Tsirelson's bound for a Bell operator with 5 + 4 observables

Hermitian operators Aᵢ on one system and Bⱼ on another all square to 1. Let E₀ be the least mean of H over all such operators and all states. Does the bound for numbers ±1 still hold?
  (a) H = A₁(B₁ + B₂) + A₂(B₁ + B₂ − B₃ + B₄) + A₃(B₁ − B₂ − B₃ − B₄) + A₄(B₂ + B₃) + A₅(B₂ + B₃ − B₄)
  (b) H = A₁(B₁ + B₂) + A₂(2B₁ + B₂ + 2B₃ + B₄) + A₃(B₁ + 2B₂ − 2B₃ − 2B₄) + A₄(B₂ − B₃) + A₅(B₂ − 2B₃ − 2B₄)
  (c) H = A₁(2B₁ + 3B₂) + A₂(B₁ − 3B₂ − B₃ − 2B₄) + A₃(3B₁ + 3B₂ − 2B₃ + B₄) + A₄(3B₂ + B₃) + A₅(3B₂ − 2B₃ − 2B₄)

Bounds are rounded outwards (lower ones down, upper ones up). Percentages come from the rounded numbers as printed.

(a) Write H = Σ AᵢCᵢ. With numbers ±1, the best A's give −Σ|Cᵢ|, and B₁ = 1 loses nothing. The signs of the B's give Σ|Cᵢ| = 9 for ++++, 7 for +++−, 7 for ++−+, 7 for ++−−, 1 for +−++, 5 for +−+−, 9 for +−−+, 7 for +−−−. So classically H ≥ −9.

For operators, with braces for anticommutators,
  C₁² = 2 + {B₁, B₂}
  C₂² = 4 + {B₁, B₂} − {B₁, B₃} + {B₁, B₄} − {B₂, B₃} + {B₂, B₄} − {B₃, B₄}
  C₃² = 4 − {B₁, B₂} − {B₁, B₃} − {B₁, B₄} + {B₂, B₃} + {B₂, B₄} + {B₃, B₄}
  C₄² = 2 + {B₂, B₃}
  C₅² = 3 + {B₂, B₃} − {B₂, B₄} − {B₃, B₄}
Weights are chosen roughly in proportion to 1/√⟨Cᵢ²⟩ at a numerical minimum of ⟨H⟩. The anticommutators cancel or fit into squares: W = 6C₁² + 3C₂² + 4C₃² + 4C₄² + 4C₅² = 60 + 5{B₁, B₂} − 7{B₁, B₃} − {B₁, B₄} + 9{B₂, B₃} + 3{B₂, B₄} − 3{B₃, B₄} = 87 − [(1/2)(B₁ − 3B₂ + 3B₃ + 2B₄)² + (1/14)(−7B₁ + 7B₂ − 9B₃)² + (B₁ + B₃)² + (5/7)B₃²] ≤ 87. As ⟨AᵢCᵢ⟩² ≤ ⟨Cᵢ²⟩, Cauchy–Schwarz gives ⟨H⟩² ≤ (1/6 + 1/3 + 1/4 + 1/4 + 1/4)·87 = 435/4, and E₀ ≥ −√435/2 ≥ −10.4284.

In a singlet, spin components along unit vectors a and b have the mean product −a·b, so an Aᵢ along Cᵢ gives minus its length. With Pauli matrices Z and X, take B₁ = Z, B₂ = X, B₃ = −(4/5)Z + (3/5)X, B₄ = (4/5)Z + (3/5)X. Then
  C₁ = Z + X, of length √2
  C₂ = (13/5)Z + X, of length √194/5
  C₃ = Z − (11/5)X, of length √146/5
  C₄ = −(4/5)Z + (8/5)X, of length 4√5/5
  C₅ = −(8/5)Z + X, of length √89/5
and ⟨H⟩ ≤ −10.2921, which breaks the classical bound.

Hence −10.4284 ≤ E₀ ≤ −10.2921, a gap of 11% of the trial state's violation of the classical bound (10.2921 − 9 = 1.2921).

(b) The signs of the B's give Σ|Cᵢ| = 12 for ++++, 10 for +++−, 10 for ++−+, 16 for ++−−, 16 for +−++, 6 for +−+−, 2 for +−−+, 8 for +−−−. So classically H ≥ −16.

For operators,
  C₁² = 2 + {B₁, B₂}
  C₂² = 10 + 2{B₁, B₂} + 4{B₁, B₃} + 2{B₁, B₄} + 2{B₂, B₃} + {B₂, B₄} + 2{B₃, B₄}
  C₃² = 13 + 2{B₁, B₂} − 2{B₁, B₃} − 2{B₁, B₄} − 4{B₂, B₃} − 4{B₂, B₄} + 4{B₃, B₄}
  C₄² = 2 − {B₂, B₃}
  C₅² = 9 − 2{B₂, B₃} − 2{B₂, B₄} + 4{B₃, B₄}
Then W = 6C₁² + 3C₂² + 2C₃² + 6C₄² + 2C₅² = 98 + 16{B₁, B₂} + 8{B₁, B₃} + 2{B₁, B₄} − 12{B₂, B₃} − 9{B₂, B₄} + 22{B₃, B₄} = 197 − [(1/2)(4B₁ − 8B₂ − 4B₃ − B₄)² + (B₂ − 4B₃ + 5B₄)² + 4(B₃ − B₄)² + (1/2)B₄²] ≤ 197. So ⟨H⟩² ≤ (1/6 + 1/3 + 1/2 + 1/6 + 1/2)·197 = 985/3, and E₀ ≥ −18.1200.

Take B₁ = Z, B₂ = (3/5)Z + (4/5)X, B₃ = −X, B₄ = −X. Then
  C₁ = (8/5)Z + (4/5)X, of length 4√5/5
  C₂ = (13/5)Z − (11/5)X, of length √290/5
  C₃ = (11/5)Z + (28/5)X, of length √905/5
  C₄ = (3/5)Z + (9/5)X, of length 3√10/5
  C₅ = (3/5)Z + (24/5)X, of length 3√65/5
and ⟨H⟩ ≤ −17.9460, which breaks the classical bound.

Hence −18.1200 ≤ E₀ ≤ −17.9460, a gap of 8.9% of the trial state's violation of the classical bound (17.946 − 16 = 1.946).

(c) The signs of the B's give Σ|Cᵢ| = 20 for ++++, 16 for +++−, 22 for ++−+, 22 for ++−−, 12 for +−++, 14 for +−+−, 14 for +−−+, 14 for +−−−. So classically H ≥ −22.

For operators,
  C₁² = 13 + 6{B₁, B₂}
  C₂² = 15 − 3{B₁, B₂} − {B₁, B₃} − 2{B₁, B₄} + 3{B₂, B₃} + 6{B₂, B₄} + 2{B₃, B₄}
  C₃² = 23 + 9{B₁, B₂} − 6{B₁, B₃} + 3{B₁, B₄} − 6{B₂, B₃} + 3{B₂, B₄} − 2{B₃, B₄}
  C₄² = 10 + 3{B₂, B₃}
  C₅² = 17 − 6{B₂, B₃} − 6{B₂, B₄} + 4{B₃, B₄}
Then W = 3C₁² + 4C₂² + 2C₃² + 6C₄² + 3C₅² = 256 + 24{B₁, B₂} − 16{B₁, B₃} − 2{B₁, B₄} + 12{B₂, B₄} + 16{B₃, B₄} = 356 − [6(−2B₁ + 2B₂ − B₄)² + (2/5)(5B₁ + 8B₃ − 5B₄)² + (2/5)B₃²] ≤ 356. So ⟨H⟩² ≤ (1/3 + 1/4 + 1/2 + 1/6 + 1/3)·356 = 1691/3, and E₀ ≥ −23.7417.

Take B₁ = Z, B₂ = (12/13)Z + (5/13)X, B₃ = −(4/5)Z + (3/5)X, B₄ = X. Then
  C₁ = (62/13)Z + (15/13)X, of length √4069/13
  C₂ = −(63/65)Z − (244/65)X, of length √63505/65
  C₃ = (479/65)Z + (62/65)X, of length √233285/65
  C₄ = (128/65)Z + (114/65)X, of length 2√7345/65
  C₅ = (284/65)Z − (133/65)X, of length √98345/65
and ⟨H⟩ ≤ −23.6761, which breaks the classical bound.

Hence −23.7417 ≤ E₀ ≤ −23.6761, a gap of 3.9% of the trial state's violation of the classical bound (23.6761 − 22 = 1.6761).